The scattering length of the tail 1/r⁶ + 1/r⁸ + 1/r¹⁰ outside a hard core in the s wave, bounded by its Born series

In the continuum in three dimensions, H = −∇² + g v(r) (ħ = 1, mass ½), with v(r) = 1/r⁶ + 1/r⁸ + 1/r¹⁰ outside a hard core at r = 1, where the wavefunction vanishes. At zero energy and ℓ = 0 the radial function R approaches 1 − a/r. How tightly do N Born terms confine a at g = −10.6 and g = 50, and what changes with ℓ = 1?

Bounds are rounded outwards (lower ones down, upper ones up), as is the limit on the eigenvalues x, but coefficients in formulas go to the nearest. Percentages, except shares of μ, come from the printed numbers.

Expand r R = Σ(−g)ⁿfₙ from the free solution f₀ = r − 1. Later orders are bounded and solve −fₙ₊₁″ = v fₙ with fₙ₊₁(1) = 0. Then a = 1 + m₀g − m₁g² + m₂g³ − …, with mₙ = fₙ₊₁(∞).

v f₀ = 1/r⁵ − 1/r⁶ + 1/r⁷ − 1/r⁸ + 1/r⁹ − 1/r¹⁰
f₁ = 59/1260 − 1/(12r³) + 1/(20r⁴) − 1/(30r⁵) + 1/(42r⁶) − 1/(56r⁷) + 1/(72r⁸)
m₀ = 59/1260 ≈ 0.04682540
m₁ ≈ 0.002105518, m₂ ≈ 0.0001144219, m₃ ≈ 6.394645×10⁻⁶, m₄ ≈ 3.593347×10⁻⁷, m₅ ≈ 2.021568×10⁻⁸, m₆ ≈ 1.137599×10⁻⁹

These are moments of a positive measure μ on the eigenvalues x of the Birman–Schwinger kernel K = √v (−∇²)⁻¹ √v, and a − 1 = ∫ g dμ/(1 + gx). Here Tr K = 221/2520 ≈ 0.087698 and Tr K² = 500933/148440600 ≈ 0.0033746, which exceeds each x², so 0 < x < 1/17.2. For g > −17.2, Jensen's inequality for dμ shows that 1 + (59g/1260)/(1 + 0.0449653g) is below a for repulsion and above it for attraction. For x dμ it gives a ≤ 1 + 59g/1260 − 0.00210552g²/(1 + 0.0543438g). For (1 − 17.2x)dμ, whose mean is (m₁ − 17.2m₂)/(m₀ − 17.2m₁) ≈ 0.0129553, it gives a ≥ 1 + 0.0136527g/(1 + 0.0129553g) + 0.0331727g/(1 + 5g/86). With m₀m₂ − m₁² ≈ 9.2464×10⁻⁷, m₀m₃ − m₁m₂ ≈ 5.8514×10⁻⁸ and m₁m₃ − m₂² ≈ 3.7167×10⁻¹⁰, the two-point Gauss rule sharpens the first formula to 1 + (59g/1260 + 0.000857745g²)/(1 + 0.0632832g + 0.000401965g²). Decimals are shown rounded, while these formulas, the Born sums and the bounds use unrounded ones. The tables use such rules for N moments, fixing nodes at the ends of the range as needed (Radau, Lobatto), and gaps are relative to a − 1 as found by direct integration.

At g = −10.6 the sector has no bound state, since 10.6 < 17.2:
N | Born sum | lower | upper | gap
1 | 0.5037 | −0.30 | 0.51 | 76%
2 | 0.2671 | −0.113 | 0.06 | 16%
3 | 0.1308 | −0.085 | −0.054 | 2.9%
4 | 0.05007 | −0.0752 | −0.06841 | 0.64%
5 | 0.001978 | −0.06989 | −0.069065 | 0.077%
6 | −0.02670 | −0.069134 | −0.06909311 | 0.0038%
Direct integration (uncertified) gives −0.06909375, so the four-term sum misses by 11% and the Gauss rule by 0.064%.

At g = 50 the series diverges, its radius being below m₀/m₁ ≈ 22.24:
N | Born sum | lower | upper | gap
1 | 3.341 | 1.599 | 3.35 | 200%
2 | −1.923 | 1.720 | 1.994 | 31%
3 | 12.38 | 1.838 | 1.926 | 10%
4 | −27.59 | 1.8677 | 1.897 | 3.4%
5 | 84.71 | 1.8698 | 1.87454 | 0.54%
6 | −231.2 | 1.873595 | 1.87426 | 0.076%
7 | 657.6 | 1.873615 | 1.8736693 | 0.0062%
Direct integration (uncertified) gives 1.8736634, so the upper bound has 80% of the slack at N = 4.

With ℓ = 1, R approaches r − a/r², r²R = Σ(−g)ⁿfₙ, f₀ = r³ − 1 and −fₙ₊₁″ + 2fₙ₊₁′/r = v fₙ with fₙ₊₁(1) = 0:
v f₀ = 1/r³ + 1/r⁵ − 1/r⁶ + 1/r⁷ − 1/r⁸ − 1/r¹⁰
f₁ = 11017/41580 − 1/(4r) − 1/(18r³) + 1/(28r⁴) − 1/(40r⁵) + 1/(54r⁶) + 1/(88r⁸)
m₀ = 11017/41580 ≈ 0.2649591
m₁ ≈ 0.004411695, m₂ ≈ 0.0001527371, m₃ ≈ 5.715620×10⁻⁶
Now Tr K = 1091/16632 ≈ 0.065596 and Tr K² ≈ 0.0016021, so 0 < x < 1/24. For g > −24, 1 + 0.179253g/(1 + 0.00468954g) + 0.0857059g/(1 + g/24) ≤ a ≤ 1 + 11017g/41580 − 0.00441170g²/(1 + 0.0346210g). At g = −10.6 that is −2.627 ≤ a ≤ −2.591, around the integrated −2.6072, a gap of 1.0% instead of 2.9%. The Gauss rule 1 + (11017g/41580 + 0.00619089g²)/(1 + 0.0400159g + 0.0000898289g²) gives a ≤ −2.6061. Numerically, the largest x is 1/26.16 instead of 1/17.77, and its share of μ 38% instead of 76%.